Magnetization curves of an Ising model on the Lieb lattice, with J₁, J₂, J₃ and J₃″

The infinite Lieb lattice consists of the integer points (x, y) with no odd coordinate (type A) or one (type B), with metric R² = x² + y². Each site has a spin σ = ±1, and H = Σ J σᵢσⱼ, counting each pair once, with couplings labelled by symmetry class.

class | R² | example | pairs per site
1 | 1 | (0,0) to (1,0), A–B | 4/3
2 | 2 | (1,0) to (0,1), B–B | 4/3
3 | 4 | (0,0) to (2,0), A–A | 2/3
3″ | 4 | (0,1) to (2,1), B–B, no site at its midpoint | 2/3

Bound the least energy per site E₀ at each magnetization M from 0 to 1, for (J₁, J₂, J₃, J₃″) = (12, 8, 3, 7), (12, 6, 2, 3), (3, 2, 1, 1), (10, 6, 9, 4) and (3, 3, 1, 2).

With spatial averages M = ⟨σ⟩ and C = ⟨σᵢσⱼ⟩, the energy per site is E = (4/3)J₁C₁ + (4/3)J₂C₂ + (2/3)J₃C₃ + (2/3)J₃″C₃″. An inequality that holds in every state of a small cluster can be averaged over all the cluster's symmetry images. That makes it a linear constraint on these moments in any configuration, periodic or not. Below, a, b, c, … are the values on a cluster's sites, in order, and brackets give the classes of their pairs. Coexisting domains of two structures attain the chord between their points (M, E). Kanamori's method proves a chord to be E₀ by writing E minus the chord as a sum of nonnegative terms. Overall M = (M_A + 2M_B)/3.

For (12, 8, 3, 7), E = 16C₁ + (32/3)C₂ + 2C₃ + (14/3)C₃″. A search of periodic cells suggests these structures, with moments (M_A, M_B, C₁, C₂, C₃, C₃″):
I: σ = +1 only at (0,0), (2,1), (1,2), (3,2), (2,3), with periods (4,0), (0,4) (12-site 2×2 cell); (−1/2, 0, −1/2, 0, 0, −1); M = −1/6, E = −38/3
II: σ = −1 only at (0,0), (2,1), (1,2), (3,2), (2,3), with periods (4,0), (0,4) (12-site 2×2 cell); (1/2, 0, −1/2, 0, 0, −1); M = 1/6, E = −38/3
III: σ = −1 only where 2x + y ≡ 0 mod 4 (6-site cell); (0, 1/2, −1/2, 0, 0, 0); M = 1/3, E = −8
IV: σ = −1 only at (0,0), (1,2), (3,2), with periods (4,0), (0,4) (12-site 2×2 cell); (1/2, 1/2, 0, 0, 0, 0); M = 1/2, E = 0
V: σ = −1 only at (0,1), with periods (2,2), (2,−2) (6-site √2×√2 cell); (1, 1/2, 1/2, 0, 1, 0); M = 2/3, E = 10
VI: σ = +1 everywhere; (1, 1, 1, 1, 1, 1); M = 1, E = 100/3

On the pair a (0,1), b (2,1) [types BB; in class 3″], L₁ = ⟨(1+a)(1+b)⟩ = 1 + 2M_B + C₃″ ≥ 0.
On the straight row a (0,0), b (1,0), c (2,0) [types ABA; ab, bc in class 1; ac in 3], ⟨(a+b+c)²⟩ = 3 + 4C₁ + 2C₃ ≥ 1, as the sum is odd, so L₂ = 1 + 2C₁ + C₃ ≥ 0.
On (0,0), (1,0), (0,1) [types ABB; ab, ac in 1; bc in 2], (a+b+c)² ≥ 1 gives L₃ = 1 + 2C₁ + C₂ ≥ 0.
On the square a (1,0), b (0,1), c (2,1), d (1,2) [types BBBB; ab, ac, bd, cd in 2; ad, bc in 3″], ⟨(a+b+c+d−1)²⟩ = 5 − 8M_B + 8C₂ + 4C₃″ ≥ 1, so L₄ = 1 − 2M_B + 2C₂ + C₃″ ≥ 0.
Chord I–II is exact, as E + 38/3 = (7/3)L₁ + 2L₂ + 6L₃ + (7/3)L₄ ≥ 0.
On (0,0), (1,0) [types AB; in class 1], L₅ = ⟨(1−a)(1−b)⟩ = 1 − M_A − M_B + C₁ ≥ 0.
Chord II–III is exact, as E − (28M − 52/3) = 2L₂ + (4/3)L₃ + (14/3)L₄ + (28/3)L₅ ≥ 0.
On the sites of L₁, L₆ = ⟨(1−a)(1−b)⟩ = 1 − 2M_B + C₃″ ≥ 0.
On (1,0), (0,1) [types BB; in class 2], L₇ = ⟨(1−a)(1−b)⟩ = 1 − 2M_B + C₂ ≥ 0.
On a (0,0), b (1,0), c (2,0), d (0,1), e (2,1), f (0,2) [types ABABBA], add these lines, whose means follow the arrows:
  −f − 2(a + c) → −5M_A
  −e − 2(b + d) → −5M_B
  ab + ad + bc + ce + df → 5C₁
  bd + be → 2C₂
  ac + af → 2C₃
  cd − ef → 0, in a further class 4, with R² = 5
Over 2⁶ states the least sum is −5, so L₈ = 5 − 5M_A − 5M_B + 5C₁ + 2C₂ + 2C₃ ≥ 0.
Chord III–IV is exact, as E − (48M − 24) = (8/3)L₄ + 11L₅ + 2L₆ + (10/3)L₇ + L₈ ≥ 0.
On (0,0), (2,0) [types AA; in class 3], L₉ = ⟨(1−a)(1−b)⟩ = 1 − 2M_A + C₃ ≥ 0.
Chord IV–V is exact, as E − (60M − 30) = (5/3)L₄ + 16L₅ + 3L₆ + (22/3)L₇ + 2L₉ ≥ 0.
Chord V–VI is exact, as E − (70M − 110/3) = 16L₅ + (14/3)L₆ + (32/3)L₇ + 2L₉ + (10/3)(1 − M_A) ≥ 0.

So in a field, with energy E − hM, M = 1/6 for 0 < h < 28, M = 1/3 for 28 < h < 48, M = 1/2 for 48 < h < 60, M = 2/3 for 60 < h < 70 and M = 1 for h > 70. A linear program at fixed M also bounds E₀, starting from the range that the one-site moments leave each term alone (Fréchet's inequalities). The table gives its bound at the M of II, III, IV and V as larger clusters are admitted, and the worst gap there, relative to the 367/27 by which II beats a random arrangement with the same M, which has E = 25/27.

M | 1/6 | 1/3 | 1/2 | 2/3 | gap
each term alone (Fréchet) | −70/3 | −40/3 | −5/3 | 10 | 78%
plus L on ≤ 3 sites | −46/3 | −40/3 | −5/3 | 10 | 39%
plus L on ≤ 4 sites | −38/3 | −8 | 0 | 10 | 0
plus L on ≤ 6 sites | −38/3 | −8 | 0 | 10 | 0

For (12, 6, 2, 3), E = 16C₁ + 8C₂ + (4/3)C₃ + 2C₃″. The candidates are:
I: M = −1/6, E = −10
II: M = 1/6, E = −10
III: M = 1/3, E = −8
IV: M = 1/2, E = 0
VII: σ = −1 only where x + y ≡ 0 mod 4 (6-site √2×√2 cell); (0, 1, 0, 1, −1, 1); M = 2/3, E = 26/3
VI: M = 1, E = 82/3

Chord I–II is exact, as E + 10 = (2/3)L₁ + (4/3)L₂ + (20/3)L₃ + (2/3)L₄ + (2/3)(1 + C₃″) ≥ 0.
Chord II–III is exact, as E − (12M − 12) = (4/3)L₂ + (14/3)L₃ + (5/3)L₄ + 4L₅ + (1/3)L₆ ≥ 0.
Chord III–IV is exact, as E − (48M − 24) = (1/3)L₄ + (38/3)L₅ + (5/3)L₆ + 6L₇ + (2/3)L₈ ≥ 0.
Chord IV–VII is exact, as E − (52M − 26) = (43/3)L₅ + 2L₆ + (22/3)L₇ + (1/3)L₈ + (2/3)L₉ ≥ 0.
Chord VII–VI is exact, as E − (56M − 86/3) = 16L₅ + 2L₆ + 8L₇ + (4/3)L₉ + (4/3)(1 − M_B) ≥ 0.
So M = 1/6 for 0 < h < 12, M = 1/3 for 12 < h < 48, M = 1/2 for 48 < h < 52, M = 2/3 for 52 < h < 56 and M = 1 for h > 56. At M = 1/3 the linear program's bound, with Fréchet's inequalities always kept, drops from −8 to −26/3 without L₄. No other single L matters there.

For (3, 2, 1, 1), E = 4C₁ + (8/3)C₂ + (2/3)C₃ + (2/3)C₃″. The candidates are:
I: M = −1/6, E = −8/3
II: M = 1/6, E = −8/3
III: M = 1/3, E = −2
IV: M = 1/2, E = 0
VI: M = 1, E = 8

On (1,0), (0,1), (2,1) [types BBB; ab, ac in 2; bc in 3″], (a+b+c)² ≥ 1 gives L₁₀ = 1 + 2C₂ + C₃″ ≥ 0.
Chord I–II is exact, as E + 8/3 = (2/3)L₂ + (4/3)L₃ + (2/3)L₁₀ ≥ 0.
Chord II–III is exact, as E − (4M − 10/3) = (1/3)L₂ + L₃ + (2/3)L₄ + (1/2)L₅ + (1/6)L₈ ≥ 0.
Chord III–IV is exact, as E − (12M − 6) = (1/3)L₄ + (7/3)L₅ + (1/3)L₆ + (4/3)L₇ + (1/3)L₈ ≥ 0.
Chord IV–VI is exact, as E − (16M − 8) = 4L₅ + (2/3)L₆ + (8/3)L₇ + (2/3)L₉ ≥ 0.
So M = 1/6 for 0 < h < 4, M = 1/3 for 4 < h < 12, M = 1/2 for 12 < h < 16 and M = 1 for h > 16. At M = 1/6 the linear program's bound drops from −8/3 to −36/13 without L₂ and −11/3 without L₃. No other single L matters there.

For (10, 6, 9, 4), E = (40/3)C₁ + 8C₂ + 6C₃ + (8/3)C₃″. The candidates are:
VIII: σ = −1 only at (0,0), (1,0), (1,2), with periods (2,2), (2,−2) (6-site √2×√2 cell); (0, 0, 0, −1, −1, 1); M = 0, E = −34/3
II: M = 1/6, E = −28/3
III: M = 1/3, E = −20/3
VII: M = 2/3, E = 14/3
VI: M = 1, E = 30

On a (0,0), b (1,0), c (2,0), d (0,1) [types ABAB; ab, ad, bc in 1; bd in 2; ac in 3; cd in 4], ⟨(a+b+c+d−1)²⟩ = 5 − 4M_A − 4M_B + 6C₁ + 2C₂ + 2C₃ + 2C₄ ≥ 1, so 2 − 2M_A − 2M_B + 3C₁ + C₂ + C₃ + C₄ ≥ 0. On a (0,0), b (1,0), c (2,0), d (1,2) [types ABAB; ab, bc in 1; ac in 3; bd in 3″; ad, cd in 4], ⟨(a+b+c−d−1)²⟩ = 5 − 4M_A + 4C₁ + 2C₃ − 2C₃″ − 4C₄ ≥ 1, so 2 − 2M_A + 2C₁ + C₃ − C₃″ − 2C₄ ≥ 0. Adding these two with weights 2 and 1 cancels C₄ and leaves L₁₁ = 6 − 6M_A − 4M_B + 8C₁ + 2C₂ + 3C₃ − C₃″ ≥ 0.
Chord VIII–II is exact, as E − (12M − 34/3) = 4L₂ + (8/9)L₃ + (28/9)L₄ + (2/3)L₉ + (4/9)L₁₁ ≥ 0.
Chord II–III is exact, as E − (16M − 12) = (11/3)L₂ + 3L₄ + (2/3)L₈ + (1/3)L₁₁ ≥ 0.
On a (0,0), b (1,0), c (2,0), d (0,1), e (2,1), f (1,2) [types ABABBB], add:
  −2(a + c) → −4M_A
  −2(b + d + e) → −6M_B
  ab + ad + bc + ce → 4C₁
  bd + be → 2C₂
  2ac → 2C₃
  de → C₃″
  ae + cd − (af + cf) → 0, in class 4
Over 2⁶ states the least sum is −5, so L₁₂ = 5 − 4M_A − 6M_B + 4C₁ + 2C₂ + 2C₃ + C₃″ ≥ 0.
Chord III–VII is exact, as E − (34M − 18) = L₂ + (3/2)L₆ + 3L₇ + (4/3)L₈ + (7/6)L₁₂ ≥ 0.
Chord VII–VI is exact, as E − (76M − 46) = (40/3)L₅ + (8/3)L₆ + 8L₇ + 6L₉ + 16(1 − M_B) ≥ 0.
So M = 0 for 0 < h < 12, M = 1/6 for 12 < h < 16, M = 1/3 for 16 < h < 34, M = 2/3 for 34 < h < 76 and M = 1 for h > 76. At M = 0 the linear program's bound drops from −34/3 to −46/3 without L₂. No other single L matters there.

For (3, 3, 1, 2), E = 4C₁ + 4C₂ + (2/3)C₃ + (4/3)C₃″. The candidates are:
I: M = −1/6, E = −10/3
II: M = 1/6, E = −10/3
IX: σ = −1 only where y ≡ 1 mod 2 (3-site cell); (1, 0, 0, −1, 1, 1); M = 1/3, E = −2
IV: M = 1/2, E = 0
V: M = 2/3, E = 8/3
VI: M = 1, E = 10

Chord I–II is exact, as E + 10/3 = (2/3)L₂ + (4/3)L₃ + (4/3)L₁₀ ≥ 0.
Chord II–IX is exact, as E − (8M − 14/3) = (4/9)L₃ + (14/9)L₄ + (4/3)L₅ + (2/9)L₁₁ ≥ 0.
Chord IX–IV is exact, as E − (12M − 6) = (4/3)L₄ + (7/3)L₅ + (2/3)L₇ + (1/3)L₈ ≥ 0.
Chord IV–V is exact, as E − (16M − 8) = L₄ + 4L₅ + (1/3)L₆ + 2L₇ + (2/3)L₉ ≥ 0.
Chord V–VI is exact, as E − (22M − 12) = 4L₅ + (4/3)L₆ + 4L₇ + (2/3)L₉ + 2(1 − M_A) ≥ 0.
So M = 1/6 for 0 < h < 8, M = 1/3 for 8 < h < 12, M = 1/2 for 12 < h < 16, M = 2/3 for 16 < h < 22 and M = 1 for h > 22. At M = 1/6 the linear program's bound drops from −10/3 to −34/9 without L₃. No other single L matters there.

The searches whose results were kept took 0.4 s.